Temple and Schur bounds for Ni₃Cu as a cubane

Site 1 is Cu²⁺ (s = 1/2); sites 2, 3, 4 are Ni²⁺ (s = 1). H = Σ J Sᵢ·Sⱼ over 6 bonds (model values, cm⁻¹):
J = 24 on 1–3
J = 20 on 1–2, 1–4
J = 8 on 3–4
J = 7 on 2–4
J = 6 on 2–3
Bound E(S), the lowest energy of total spin S, and find the ground state's spin.

Bounds are rounded outwards (lower ones down, upper ones up), and the squared elements w and the terms of Schur's sum are rounded up. Errors and differences come from the printed numbers.

With S(…) summing spins, H is H₀ = 6 S₂·S₃ + 7 S(2,3)·S₄ + 20 S₁·S(2,3,4) plus V = 4 S₁·S₃ + S₃·S₄. If S(2,3) and S(2,3,4) have spins a and b, H₀ has Kambe's levels ε = −0.5 a(a+1) − 6.5 b(b+1) + 10 S(S+1) − 26.5. Piece by piece,
  S₃·S(1,4) ≥ −1×(3/2 + 1) = −2.5
  3 S₁·S₃ ≥ −3×(1/2)×(1 + 1) = −3
Pairs in several pieces get their full J: 3 + 1 = 4 on 1–3. So V ≥ −2.5 − 3 = −5.5.

By Weyl, a sector's nth level is at least its nth ε − 5.5; ρ is this bound for n = 2. Its first Kambe state has ⟨H⟩ = η ≥ E, where each bond of V adds J × projection factors × the dot product of the groups it joins. V's squared elements w to other states follow from 6j symbols, and only nonzero ones are listed. Temple gives E ≥ η − Σw/(ρ − η) if η < ρ. The Schur complement gives E ≥ L if L < ρ and Σ w/(ε − 5.5 − L) ≤ η − L.

S = 1/2, 4 multiplets: (a, b) = (2, 1) at ε = −35, (1, 1) at −33, (0, 1) at −32, (1, 0) at −20.
  η = −35 + 4×(3/4)×(−1) + 1×(1/2)×(−3) = −39.5, and ρ = −38.5.
  To (1, 1) at −33: w = (4 − 2×1)²×5/48 < 0.4167
  To (1, 0) at −20: w = 4²×5/24 < 3.334
  Temple: E ≥ −39.5 − 3.7507/1 ≥ −43.251, worse than Weyl's −40.5.
  Schur: L = −40.007 works, as 0.4167/1.507 + 3.334/14.507 ≤ 0.2766 + 0.2299 = 0.5065 ≤ 0.507.

S = 3/2, 5 multiplets: (a, b) = (2, 2) at ε = −31, (1, 2) at −29, (2, 1) at −5, (1, 1) at −3, …
  η = −31 + 4×(5/12)×(−3/2) + 1×(1/2)×(−1) = −34, and ρ = −34.5.
  To (2, 1) at −5: w = 4²×9/64 = 2.25
  To (1, 1) at −3: w = 4²×15/64 = 3.75
  Temple fails, as η ≥ ρ.
  Schur: L = −34.501 works, as 2.25/24.001 + 3.75/26.001 ≤ 0.0938 + 0.1443 = 0.2381 ≤ 0.501. Only L < ρ stops L from rising, although V doesn't couple the first state to the second.

Diagonalization certifies −39.7285 ≤ E(1/2) ≤ −39.7284. Errors from that upper end, relative to η − E ≈ −39.5 + 39.7284 = 0.2284, with Schur and Ritz keeping the lowest Kambe states exactly:
  Weyl: ≥ −40.5 (338%)
  Temple: ≥ −43.251 (1542%)
  1 state: ≥ −40.007 (122%), ≤ −39.5 (100%)
  2 states: ≥ −39.781 (23%), ≤ −39.581 (65%)
  3 states: ≥ −39.777 (21%), ≤ −39.584 (63%)
Second-order perturbation theory, −39.5 − 0.4167/2 − 3.334/15 ≈ −39.931, is too low by 89% of η − E.

For other spins Weyl gives E(5/2) ≥ −25.5 from (2, 3), E(7/2) ≥ 44.5 from (2, 3). So S = 1/2 is lowest, by between −34.501 + 39.7284 = 5.2274 and −34 + 39.7285 = 5.7285 cm⁻¹.